Which operators carry a lower bound: 8 electrons in 6 orbitals of sulfur dioxide

Sulfur dioxide (O₂S, SMILES O=S=O, with its heavy atoms numbered from the left). It lies in the yz plane. Bond lengths in Å: O1–S, S–O3 1.43. We keep 8 electrons in 6 localized RHF/def2-SVP orbitals, and freeze the other 24. Filled in the mean field: 1 = σ(O1–S), 2 = πx(O1–S), 3 = πx(S–O3), 4 = p(O3). Empty: 5 = πx*(O1–S–O3), 6 = σ*(O1–S).

Let a_p and b_p remove an up and a down electron from orbital p, and E_pq = a_p†a_q + b_p†b_q. Then H = Σ h_pq E_pq + ½ Σ (pq|rs) (E_pq E_rs − δ_qr E_ps) is defined by these rounded integrals, with h_pq = h_qp and (pq|rs) = (qp|rs) = (rs|pq). Any others are set to zero. That can drop small repulsion integrals. With that and the rounding, this H is only a model of the active space. Energies are in millihartree.
h11 = −4429, h22 = −3383, h33 = −3453, h44 = −3504, h55 = −3026, h66 = −2916, h14 = −6, h16 = −192, h23 = −3, h25 = −106, h35 = −179, h46 = −55
(11|11) = 870, (11|22) = 625, (11|33) = 297, (11|44) = 280, (11|55) = 440, (11|66) = 619, (22|22) = 599, (22|33) = 267, (22|44) = 249, (22|55) = 412, (22|66) = 493, (33|33) = 599, (33|44) = 590, (33|55) = 412, (33|66) = 339, (44|44) = 720, (44|55) = 390, (44|66) = 335, (55|55) = 430, (55|66) = 420, (66|66) = 522
(12|12) = 74, (13|13) = 2, (14|14) = 5, (15|15) = 14, (16|16) = 137, (23|23) = 13, (25|25) = 108, (26|26) = 28, (34|34) = 29, (35|35) = 108, (36|36) = 7, (45|45) = 10, (46|46) = 40, (56|56) = 25
(11|14) = −31, (11|16) = 127, (11|23) = −3, (11|25) = 95, (11|35) = −67, (11|46) = −58, (22|14) = −21, (22|16) = 107, (22|23) = −14, (22|25) = 124, (22|35) = −60, (22|46) = −42, (33|14) = 8, (33|16) = −37, (33|23) = −14, (33|25) = −60, (33|35) = 124, (33|46) = 64, (44|14) = 7, (44|16) = −33, (44|23) = −22, (44|25) = −52, (44|35) = 147, (44|46) = 103, (55|14) = −2, (55|16) = 7, (55|23) = 2, (55|25) = −2, (55|35) = −2, (66|14) = −13, (66|16) = 60, (66|23) = 2, (66|25) = 42, (66|35) = −41, (66|46) = −32
(12|15) = 12, (12|26) = 10, (12|34) = 3, (12|36) = −11, (12|45) = −5, (12|56) = 34, (13|15) = −4, (13|26) = −6, (13|36) = −2, (13|56) = 3, (14|16) = −22, (14|23) = 4, (14|25) = −15, (15|24) = −3, (15|26) = 19, (15|36) = 2, (16|23) = −23, (16|25) = 92, (16|35) = −3, (16|46) = −12, (23|25) = −25, (23|35) = −25, (23|46) = −10, (24|26) = −4, (24|34) = −3, (24|36) = −2, (24|45) = −2, (25|35) = −11, (25|46) = −15, (26|34) = −3, (26|36) = 3, (26|56) = −2, (34|36) = 4, (34|45) = 13, (34|56) = 8, (35|46) = 53, (36|45) = 6, (36|56) = −8, (45|56) = −2

E₀ is the lowest energy of this finite-basis H for 8 electrons with total spin 0. ⟨H⟩ is linear in the moments γ_pq = ⟨E_pq⟩ and Γ(pq|rs) = ⟨E_pq E_rs⟩ − δ_qr γ_ps, the spin-free one- and two-electron reduced density matrices (RDMs). As H is real, we can take the state to be real, with γ_pq = γ_qp and Γ(pq|rs) = Γ(rs|pq) = Γ(qp|sr). Minimizing ⟨H⟩ over all values of the moments that meet a chosen set of necessary conditions is a semidefinite program, and gives a lower bound (the variational 2-RDM method, or bootstrap).

Our operators are the excitations E_pq, the triplet excitations M_pq = √6 b_p†a_q, the singlet pairs S_pq = b_q a_p + b_p a_q, the triplet pairs T_pq = √6 a_q a_p, the hole pairs S† and T†, and c_p = √2 a_p and c†. The square roots only clear fractions. Averaging a state over all directions of its spin leaves γ and Γ unchanged, so we always do so, for trial states too. Then γ and Γ determine the averages of our operators' products. Normal ordering gives
⟨E_pq†E_rs⟩ = δ_pr γ_qs + Γ(qp|rs)
⟨M_pq†M_rs⟩ = 3δ_pr γ_qs − Γ(qp|rs) − 2Γ(qs|rp)
⟨S_pq†S_rs⟩ = Γ(pr|qs) + Γ(ps|qr)
⟨T_pq†T_rs⟩ = Γ(pr|qs) − Γ(ps|qr)
For holes, add 2δ_pq w_rs + 2δ_rs w_pq − δ_ps w_rq − δ_rq w_ps to each Γ(pq|rs), where w = δ − γ.

The N-representability conditions that we impose are:
- Sum rules, two for the number of electrons and one for the total spin: R = Σ γ_pp − 8, R_pq = Σ_r Γ(pq|rr) − 7γ_pq and V_pq = Σ_r Γ(pr|rq) + 2γ_pq are zero.
- Box bounds: 0 ≤ γ_pp ≤ 2, 0 ≤ Γ(pp|qq) ≤ 4, and any other γ is within ±1 and Γ within ±2.
- ⟨A†A⟩ ≥ 0 for each single operator A above.
- The square O†O has ⟨O†O⟩ ≥ 0 for every real combination O of the operators in a chosen basis, so that their moment matrix ⟨A†B⟩ is positive semidefinite. It has a block for each type of operator, and the constant 1 counts as type E. Complete blocks give the P (S, T), Q (S†, T†) and G (E, M) conditions.

This H is small enough to diagonalize, so we do that first. To make a trial state, we take the main kets of the exact lowest state, and optimize and round their amplitudes. This trial state, which we don't normalize, gives an upper bound. In its kets, pq creates the singlet pair a_p†b_q† + a_q†b_p†, and pp creates a_p†b_p†.
ψ = 500|11 22 33 44⟩ − 64|11 33 44 55⟩ − 63|11 22 44 55⟩ − 24|22 33 44 66⟩ − 23|11 23 44 55⟩ − 22|11 25 33 44⟩ − 17|11 22 35 44⟩ − 17|11 22 35 46⟩ − 16|16 25 33 44⟩ − 10|11 22 33 66⟩ − 10|11 33 44 66⟩ − 8|11 22 46 55⟩ + 8|11 25 33 46⟩ − 7|11 22 33 46⟩ + 7|12 33 44 56⟩ − 7|16 33 44 55⟩ + 5|11 33 46 55⟩ − 4|11 22 33 55⟩ − 4|11 23 46 55⟩ − 4|16 23 44 55⟩ + 4|22 44 55 66⟩ + 4|33 44 55 66⟩ − 3|11 22 35 66⟩ − 3|14 22 33 66⟩ + 3|16 22 44 55⟩ + 2|11 22 34 56⟩ + 2|11 25 33 66⟩ + 2|16 22 35 44⟩ + 2|22 35 44 66⟩ + |14 23 55 66⟩
Its energy is U ≈ −17822.979, and its correlation energy, counted from its first ket, is 59. The orbitals hold 1.99, 1.95, 1.96, 1.99, 0.09 and 0.02 electrons. By the gap we mean U minus the lower bound, and by a gain or loss a rise or fall of the lower bound. We also use E₀ to judge our progress and decide when to stop.

We start with all 157 operators in the basis. The bound is then −17825.546, and the gap is 2.567. Adding the T1 and T2 conditions as well, ⟨O†O + OO†⟩ ≥ 0 for every cubic O, would leave 0.406. The question is which of our operators the bound needs, if we let the gap grow to a limit of about 12.1. Choices are made before rounding, and ties or very near ties are broken arbitrarily. Gains, losses and computed bounds follow from the rounded gaps, so a very small gain or loss shows as zero. Moments, matrix entries, weights and other diagnostics are each rounded from unrounded values, so they can disagree in the last digits, or show as zero when small. Numbers are computed in floating point unless they are called proved. Proved bounds are rounded outwards, and the windows between them come from the printed numbers, as do percentages. By the minimizer we mean the optimal moments, taken near their analytic centre if they aren't unique.

Leaving aside the smallest blocks:
block | operators | gap without it | gap with no other block
E | 37 | 84.2 | 63.7
M | 36 | 3.51 | 1616
S | 21 | 2.826 | 5631
S† | 21 | 19.35 | 4651
T | 15 | 2.567 | 11322
T† | 15 | 6.47 | 11241

The dual solution is a certificate: it writes ⟨H⟩ as the bound plus nonnegative terms, such as weighted squares. A term's slack is its value in ψ, so the slacks add up to the gap and show where the bound, or ψ, falls short. In a tight certificate, an operator's square can therefore have a large weight only if the operator nearly annihilates ψ. A certificate's split into squares isn't unique, so squares that we quote in different places can come from different splits.

These are some of the certificate's main squares:
weight | operator | slack
541 | E16 + 0.25 E25 + 0.19 E22 − 0.65 + … | 0.33
155 | E35 + 0.71 E46 − 0.65 E11 + 2.57 + … | 0.19
114 | E25 + 0.51 E11 + 0.29 E66 − 1.36 + … | 0.24
83 | S33† + 0.51 S35† − 0.14 S25† + 0.13 S55† + … | 0.03
82 | S22† + 0.44 S25† − 0.23 S35† + 0.12 S55† + … | 0.09
79 | M16 + 0.18 M25 + 0.15 M33 + 0.12 M55 + … | 0.08
50 | T15† + 0.57 T26† − 0.22 T24† + 0.2 T36† + … | 0.27
19 | M46 + 0.81 M35 − 0.5 M44 − 0.5 M33 + … | 0.09
Since E16 puts an electron into the nearly full σ(O1–S), it nearly annihilates ψ, and its square averages to only 0.018 there.
Since E35 puts an electron into the nearly full πx(S–O3), it nearly annihilates ψ, and its square averages to only 0.050 there.
To see why S33† and S55† go together, note that S33†|11 22 44 55⟩ = S55†|11 22 33 44⟩. These kets have amplitudes −63 and 500 in ψ, so they cancel in S33† + 0.13 S55†. Its square averages to 0.0028 in ψ, against 0.062 for S33† alone.

Losses from leaving out sum rules instead: the R_pp → 0.000; the other R_pq → 0.000; the spin rules → 0.48; all but R → 2.02.

We first remove the whole of blocks T, c and c†, which leaves a gap of 2.567. We then try removing each operator in turn, and drop E13, E42, E44, M11, M12, M13, M14, M24, M31, M41, M42, M43, M45, M51, M63, M65, S12, S13, S15, S16, S23, S24, S25, S26, S34, S35, S36, S45, S46 and S56, which add little. That leaves a gap of 2.627. From here we remove one operator at a time. Removing an operator is like adding an infinite ε to its diagonal entry in the moment matrix. As ε grows, the bound falls at the rate Z, the operator's diagonal entry in the certificate's Gram matrix. But Z shrinks as other operators take over, at first over the range r = −Z/(dZ/dε). So Zr is a rough guide to the loss. It is usually too low, and far too low if the others can't take over fully. One extra solve gives Z and r for every operator, from the interior-point solver's Hessian on the central path at a barrier weight of gap/200. The first time, we try every removal by solving again. After that we try the four with the least Zr, five at random, and those that lost least when last tried. We take the one that loses least, and the tables show it with a random sample of the others that we tried.

Next we remove these, with the gap after each: M21 → 2.628; M56 → 2.629; M15 → 2.629; M26 → 2.629; M34 → 2.629; M36 → 2.629; M54 → 2.629; M62 → 2.629; M22 → 2.644; S14 → 2.666; M23 → 2.703.

With 89 operators left, the gap is 2.703. We try 11 removals, and show 8.
operator | Z | r | Zr | loss
E24 | 1.9 | 0.023 | 0.044 | 0.082
E25 | 136 | 0.044 | 6.0 | 12.92
E43 | 3.8 | 0.0082 | 0.031 | 0.043
M61 | 0.22 | 2.0 | 0.44 | 0.35
M66 | 3.1 | 0.013 | 0.040 | 0.059
T14† | 7.6 | 0.0043 | 0.033 | 0.034
T23† | 7.1 | 0.0037 | 0.026 | 0.031
T24† | 5.2 | 0.013 | 0.068 | 0.141
We remove T23†, which puts a triplet pair into πx(O1–S) and πx(S–O3).
The new minimizer has Γ(13|42) = 0.005 (0.000 in ψ; coefficient 0 in ⟨H⟩). For A = T14† and B = T23†,
⟨A†A⟩ = 6 − 3γ11 − 3γ44 + Γ(11|44) − Γ(14|41) = 0.002
⟨A†B⟩ = Γ(12|43) − Γ(13|42) = −0.0082, ⟨B†B⟩ = 6 − 3γ22 − 3γ33 + Γ(22|33) − Γ(23|32) = 0.002
So O = A + B has ⟨O†O⟩ = −0.012, against 0 in ψ.

Next we remove these, with the gap after each: T14† → 2.773; E31 → 2.830.

With 86 operators left, the gap is 2.830. We try 12 removals, and show 8.
operator | Z | r | Zr | loss
E51 | 0.031 | 1.0 | 0.031 | 0.053
E62 | 0.14 | 1.4 | 0.20 | 0.34
M66 | 3.5 | 0.014 | 0.049 | 0.071
S13† | 28 | 0.0037 | 0.10 | 0.163
S15† | 15 | 0.0025 | 0.038 | 0.075
S66† | 0.70 | 2.0 | 1.4 | 2.78
T16† | 117 | 0.00049 | 0.057 | 0.31
T36† | 15 | 0.070 | 1.1 | 1.32
We remove E51, which moves an electron from σ(O1–S) to πx*(O1–S–O3).
The new minimizer has Γ(12|56) = −0.025 (−0.020 in ψ; coefficient 68 in ⟨H⟩, counting every term with this moment) and Γ(56|65) = −0.0064 (−0.0036 in ψ; coefficient 25 in ⟨H⟩). For A = E56, B = E21, C = E34 and D = E51,
⟨A†A⟩ = γ66 + Γ(56|65) = 0.01745
⟨A†B⟩ = Γ(12|56) = −0.02489, ⟨B†B⟩ = γ11 + Γ(12|21) = 0.05234
⟨A†C⟩ = Γ(34|65) = −0.01459, ⟨B†C⟩ = Γ(12|34) = 0.00021, ⟨C†C⟩ = γ44 + Γ(34|43) = 0.0441
⟨A†D⟩ = γ16 + Γ(15|56) = 0.0051, ⟨B†D⟩ = Γ(12|51) = 0.0806, ⟨C†D⟩ = Γ(15|34) = −0.0002, ⟨D†D⟩ = γ11 + Γ(15|51) = 1.89
So O = A + 0.5B + 0.33C − 0.02D has ⟨O†O⟩ = −0.00017, against 0.0027 in ψ.

With 85 operators left, the gap is 2.883. We try 11 removals, and show 8.
operator | Z | r | Zr | loss
E36 | 36 | 0.011 | 0.40 | 1.71
E43 | 3.8 | 0.0090 | 0.034 | 0.24
E45 | 3.6 | 0.0072 | 0.026 | 0.31
E61 | 3.7 | 1.7 | 6.3 | 12.14
S22 | 0.093 | 1.4 | 0.13 | 0.26
S15† | 15 | 0.0025 | 0.038 | 0.070
T24† | 4.0 | 0.014 | 0.056 | 0.14
T46† | 17 | 0.0019 | 0.032 | 0.064
We remove T46†, which puts a triplet pair into p(O3) and σ*(O1–S).
The new minimizer has γ55 = 0.098 (0.091 in ψ) and γ66 = 0.0241 (0.0207 in ψ). For A = T35† and B = T46†,
⟨A†A⟩ = 6 − 3γ33 − 3γ55 + Γ(33|55) − Γ(35|53) = 0
⟨A†B⟩ = Γ(34|56) − Γ(36|54) = 0.0037, ⟨B†B⟩ = 6 − 3γ44 − 3γ66 + Γ(44|66) − Γ(46|64) = 0
So O = A − B has ⟨O†O⟩ = −0.0074, against 0.00090 in ψ.

Next we remove these, with the gap after each: T35† → 2.995; E63 → 3.04; E54 → 3.09; S44 → 3.16; M66 → 3.23; M44 → 3.27; M32 → 3.31; M55 → 3.36.

With 76 operators left, the gap is 3.36. We try 11 removals, and show 7.
operator | Z | r | Zr | loss
E24 | 1.2 | 0.035 | 0.042 | 0.11
E26 | 139 | 0.026 | 3.6 | 2.29
E43 | 2.7 | 0.010 | 0.027 | 0.29
E45 | 2.9 | 0.010 | 0.029 | 0.31
M33 | 1.4 | 0.026 | 0.036 | 0.05
S15† | 23 | 0.0034 | 0.078 | 0.15
S25† | 40 | 0.034 | 1.4 | 3.35
We remove M33, which flips the spin in πx(S–O3).

Next we remove E34, which leaves a gap of 3.50.

With 74 operators left, the gap is 3.50. We try 12 removals, and show 7.
operator | Z | r | Zr | loss
E24 | 1.7 | 0.038 | 0.065 | 0.13
E41 | 7.8 | 0.0074 | 0.058 | 0.08
E45 | 3.1 | 0.011 | 0.034 | 0.36
T16† | 109 | 0.00044 | 0.048 | 0.28
T25† | 37 | 0.0013 | 0.048 | 0.28
T26† | 21 | 0.064 | 1.3 | 1.21
T36† | 14 | 0.093 | 1.3 | 1.81
We remove E41, which moves an electron from σ(O1–S) to p(O3).

Next we remove E33, which leaves a gap of 3.67.

With 72 operators left, the gap is 3.67. We try 11 removals, and show 7.
operator | Z | r | Zr | loss
E12 | 5.6 | 0.0071 | 0.040 | 20.06
E23 | 1.9 | 0.020 | 0.038 | 0.13
E24 | 1.4 | 0.039 | 0.055 | 0.09
E45 | 3.9 | 0.012 | 0.047 | 0.41
S33 | 0.059 | 1.5 | 0.089 | 0.16
S15† | 23 | 0.0037 | 0.085 | 0.19
S36† | 12 | 0.025 | 0.30 | 1.10
We remove E24, which moves an electron from p(O3) to πx(O1–S).
The new minimizer has Γ(26|62) = −0.023 (−0.018 in ψ; coefficient 28 in ⟨H⟩) and γ46 = −0.028 (−0.020 in ψ; coefficient −110 in ⟨H⟩). For A = E26, B = E24 and C = E62,
⟨A†A⟩ = γ66 + Γ(26|62) = 0.0021
⟨A†B⟩ = γ46 + Γ(24|62) = −0.0075, ⟨B†B⟩ = γ44 + Γ(24|42) = 0.048
⟨A†C⟩ = Γ(26|26) = −0.059, ⟨B†C⟩ = Γ(24|26) = 0.001, ⟨C†C⟩ = γ22 + Γ(26|62) = 1.92
So O = A + 0.2B + 0.03C has ⟨O†O⟩ = −0.00078, against 0.0030 in ψ.

Next we remove M25, which leaves a gap of 3.85.

With 70 operators left, the gap is 3.85. We try 9 removals, and show 7.
operator | Z | r | Zr | loss
E12 | 3.9 | 0.010 | 0.039 | 20.04
E23 | 1.9 | 0.021 | 0.040 | 0.11
E43 | 4.6 | 0.022 | 0.10 | 16.07
M35 | 10 | 0.026 | 0.26 | 0.16
S25† | 38 | 0.055 | 2.1 | 23.58
S44† | 132 | 0.050 | 6.6 | 164.1
T16† | 106 | 0.00046 | 0.049 | 0.39
We remove E23, which moves an electron from πx(S–O3) to πx(O1–S).

Next we remove these, with the gap after each: S11 → 4.05; M35 → 4.19; M53 → 4.20; M64 → 4.32.

With 65 operators left, the gap is 4.32. We try 13 removals, and show 8.
operator | Z | r | Zr | loss
M46 | 3.0 | 0.028 | 0.084 | 0.12
M52 | 0.042 | 2.9 | 0.12 | 0.23
S11† | 136 | 0.017 | 2.3 | 67.7
S14† | 71 | 0.0047 | 0.33 | 12.80
S24† | 61 | 0.021 | 1.3 | 2.02
T16† | 103 | 0.00053 | 0.055 | 0.45
T25† | 42 | 0.0013 | 0.055 | 0.45
T56† | 0.29 | 4.9 | 1.4 | 2.89
We remove M46, which moves an electron from σ*(O1–S) to p(O3) and flips its spin.
The new minimizer has Γ(11|66) = 0.030 (0.025 in ψ) and Γ(16|16) = −0.112 (−0.095 in ψ; coefficient 137 in ⟨H⟩). For A = M16, B = M46, C = M61 and D = M52,
⟨A†A⟩ = 3γ66 − 2Γ(11|66) − Γ(16|61) = 0.0223
⟨A†B⟩ = −2Γ(14|66) − Γ(16|64) = 0.0032, ⟨B†B⟩ = 3γ66 − 2Γ(44|66) − Γ(46|64) = 0.017
⟨A†C⟩ = −3Γ(16|16) = 0.336, ⟨B†C⟩ = −3Γ(16|46) = −0.077, ⟨C†C⟩ = 3γ11 − 2Γ(11|66) − Γ(16|61) = 5.91
⟨A†D⟩ = −2Γ(15|26) − Γ(16|25) = 0.134, ⟨B†D⟩ = −Γ(25|46) − 2Γ(26|45) = −0.03, ⟨C†D⟩ = −2Γ(12|56) − Γ(16|52) = 0.02, ⟨D†D⟩ = 3γ22 − 2Γ(22|55) − Γ(25|52) = 5.66
So O = A − 0.4B − 0.06C − 0.03D has ⟨O†O⟩ = −0.0039, against 0.0035 in ψ.

With 64 operators left, the gap is 4.44. We try 12 removals, and show 7.
operator | Z | r | Zr | loss
E12 | 4.7 | 0.010 | 0.047 | 20.07
E62 | 0.14 | 1.6 | 0.22 | 0.44
M61 | 0.20 | 1.5 | 0.30 | 0.25
S22 | 0.11 | 1.5 | 0.17 | 0.29
S33 | 0.068 | 1.6 | 0.11 | 0.18
S35† | 49 | 0.047 | 2.3 | 86.3
T25† | 42 | 0.0013 | 0.055 | 0.40
We remove S33, which takes a singlet pair from πx(S–O3).
The new minimizer has Γ(56|56) = −0.0119 (0.005 in ψ; coefficient 25 in ⟨H⟩), Γ(22|22) = 1.93, Γ(23|23) = 0.03, Γ(25|25) = −0.264, Γ(26|26) = −0.057, Γ(33|33) = 1.94, Γ(35|35) = −0.246, Γ(36|36) = −0.029, Γ(55|55) = 0.076 and Γ(66|66) = 0.012. For O = S55 + S66 + 0.2 S22 + 0.1 S33,
⟨O†O⟩ = 2Γ(55|55) + 2Γ(66|66) + 0.08Γ(22|22) + 0.02Γ(33|33) + 4Γ(56|56) + 0.8Γ(25|25) + 0.4Γ(35|35) + 0.8Γ(26|26) + 0.4Γ(36|36) + 0.08Γ(23|23) = 0.369 (diagonal) − 0.412 (cross terms) = −0.043, against 0.055 in ψ.

With 63 operators left, the gap is 4.62. We try 11 removals, and show 6.
operator | Z | r | Zr | loss
E12 | 5.1 | 0.010 | 0.051 | 20.08
E22 | 52 | 0.058 | 3.0 | 6.04
E45 | 5.3 | 0.016 | 0.085 | 8.22
M52 | 0.035 | 2.6 | 0.091 | 0.17
S22 | 0.075 | 1.7 | 0.13 | 0.23
S45† | 81 | 0.10 | 8.1 | 8.29
We remove M52, which moves an electron from πx(O1–S) to πx*(O1–S–O3) and flips its spin.
The new minimizer has Γ(11|66) = 0.030 (0.025 in ψ) and Γ(16|16) = −0.120 (−0.095 in ψ; coefficient 137 in ⟨H⟩). For A = M16, B = M61 and C = M52,
⟨A†A⟩ = 3γ66 − 2Γ(11|66) − Γ(16|61) = 0.0219
⟨A†B⟩ = −3Γ(16|16) = 0.359, ⟨B†B⟩ = 3γ11 − 2Γ(11|66) − Γ(16|61) = 5.90
⟨A†C⟩ = −2Γ(15|26) − Γ(16|25) = 0.14, ⟨B†C⟩ = −2Γ(12|56) − Γ(16|52) = 0.02, ⟨C†C⟩ = 3γ22 − 2Γ(22|55) − Γ(25|52) = 5.66
So O = A − 0.06B − 0.02C has ⟨O†O⟩ = −0.0032, against 0.0016 in ψ.

Next we remove these, with the gap after each: M61 → 4.85; M16 → 4.85.

With 60 operators left, the gap is 4.85. We try 9 removals, and show 8.
operator | Z | r | Zr | loss
E12 | 7.3 | 0.0091 | 0.066 | 20.13
E21 | 4.0 | 0.047 | 0.19 | 20.10
E25 | 127 | 0.093 | 12 | 21.50
E32 | 2.6 | 0.034 | 0.088 | 0.44
E56 | 11 | 0.030 | 0.33 | 1.49
S22 | 0.073 | 1.7 | 0.12 | 0.20
T16† | 76 | 0.00081 | 0.062 | 0.30
T25† | 40 | 0.0015 | 0.060 | 0.30
We remove S22, which takes a singlet pair from πx(O1–S).
The new minimizer has Γ(56|56) = −0.023 (0.005 in ψ; coefficient 25 in ⟨H⟩), Γ(22|22) = 1.93, Γ(25|25) = −0.27, Γ(26|26) = −0.06, Γ(55|55) = 0.074 and Γ(66|66) = 0.007. For O = S66 + 0.6 S55 + 0.1 S22,
⟨O†O⟩ = 2Γ(66|66) + 0.72Γ(55|55) + 0.02Γ(22|22) + 2.4Γ(56|56) + 0.4Γ(26|26) + 0.24Γ(25|25) = 0.014 + 0.053 + 0.039 − 0.055 − 0.024 − 0.065 = −0.038, against 0.043 in ψ.

Next we remove these, with the gap after each: S55 → 5.17; S66 → 5.17; T16† → 5.24; T25† → 5.24.

With 55 operators left, the gap is 5.24. We try 11 removals, and show 6.
operator | Z | r | Zr | loss
E26 | 131 | 0.033 | 4.3 | 6.55
E32 | 2.6 | 0.036 | 0.094 | 0.39
E43 | 4.6 | 0.027 | 0.12 | 16.19
E62 | 0.18 | 1.5 | 0.27 | 0.55
T12† | 27 | 0.0089 | 0.24 | 0.78
T26† | 23 | 0.12 | 2.8 | 4.50
We remove E32, which moves an electron from πx(O1–S) to πx(S–O3). That makes E22 matter more: its loss rises from 5.56 to 8.71.
The new minimizer has Γ(16|23) = 0.012 (0.001 in ψ; coefficient −46 in ⟨H⟩) and Γ(16|16) = −0.125 (−0.095 in ψ; coefficient 137 in ⟨H⟩). For A = E16, B = E32, C = E52 and D = E61,
⟨A†A⟩ = γ66 + Γ(16|61) = 0.0208
⟨A†B⟩ = Γ(16|23) = 0.0122, ⟨B†B⟩ = γ22 + Γ(23|32) = 0.052
⟨A†C⟩ = Γ(16|25) = −0.144, ⟨B†C⟩ = Γ(23|52) = 0.057, ⟨C†C⟩ = γ22 + Γ(25|52) = 1.91
⟨A†D⟩ = Γ(16|16) = −0.125, ⟨B†D⟩ = Γ(16|32) = 0.008, ⟨C†D⟩ = Γ(16|52) = 0.03, ⟨D†D⟩ = γ11 + Γ(16|61) = 1.98
So O = A − 0.3B + 0.1C + 0.06D has ⟨O†O⟩ = −0.0028, against 0.0033 in ψ.

With 54 operators left, the gap is 5.63. We try 17 removals, and show 7.
operator | Z | r | Zr | loss
E14 | 11 | 0.019 | 0.21 | 0.45
E15 | 37 | 0.0029 | 0.11 | 4.24
E45 | 6.0 | 0.016 | 0.10 | 8.29
S13† | 105 | 0.0029 | 0.30 | 13.00
S15† | 95 | 0.0087 | 0.83 | 1.41
S36† | 18 | 0.087 | 1.6 | 124.7
T13† | 22 | 0.012 | 0.26 | 1.21
We remove E14, which moves an electron from p(O3) to σ(O1–S).

Next we remove these, with the gap after each: E62 → 6.66; T15† → 8.23; T56† → 12.03.

Every removal that we try now would take the gap past our limit, so we stop. A check of all the removals shows that the cheapest, of E15, would raise it to 16.21. We end with these 50 operators, for which the bound is −17835.01 and the gap is 12.03:
Complete blocks: S†
Block E: all but E13, E14, E23, E24, E31, E32, E33, E34, E41, E42, E44, E51, E54, E62 and E63
Block T†: T12†, T13†, T24†, T26†, T34†, T36†, T45†

Losses don't add. Two operators that can stand in for each other lose more together than the sum, and two that need each other lose less. We try a random 40 of the 825 pairs that share an orbital or a block. These are the three that lose most relative to the sum, the two that lose least, and three more at random:
A | B | without A | without B | without both
E11 | E66 | 17.20 | 48.1 | 53.6
E25 | S56† | 32.0 | 115.3 | 154.5
E36 | S26† | 26.9 | 52.7 | 300
E53 | E65 | 26.2 | 35.8 | 59.6
E53 | S55† | 26.2 | 72.9 | 281.1
E55 | S45† | 6.81 | 80.8 | 224.0
S16† | S55† | 47.1 | 72.9 | 121.0
S22† | S66† | 221.6 | 88.5 | 256.0

The sum-of-squares certificate for the conditions that we chose, rounded to rational numbers and verified in exact arithmetic, proves E₀ ≥ −17835.02. These are some of its main squares:
weight | operator | slack
468 | E16 + 0.27 E11 + 0.22 E22 − 0.97 + … | 1.0
214 | S11† + 0.07 S66† + 0.07 S22† − 0.05 S46† + … | 0.4
159 | E35 + 0.57 E46 − 0.54 E11 + 1.98 + … | 1.8
134 | E25 + 0.52 E11 + 0.33 E66 − 1.51 + … | 0.6
100 | S33† + 0.37 S35† − 0.12 S25† + 0.12 S55† + … | 0.1
98 | S22† + 0.39 S25† − 0.14 S35† + 0.12 S55† + … | 0.7
Note that S11†|22 33 44 66⟩ = S66†|11 22 33 44⟩. These kets have amplitudes −24 and 500 in ψ, so they cancel in S11† + 0.048 S66†. Its square averages to 0.00014 in ψ, against 0.0093 for S11† alone.

With the trial state, we have proved −17835.02 ≤ E₀ ≤ −17822.97, a window of 12.05, or 20% of ψ's correlation energy. Our earlier diagonalization gave E₀ ≈ −17823.32, so the lower bound is off by 11.70 and the upper by 0.35.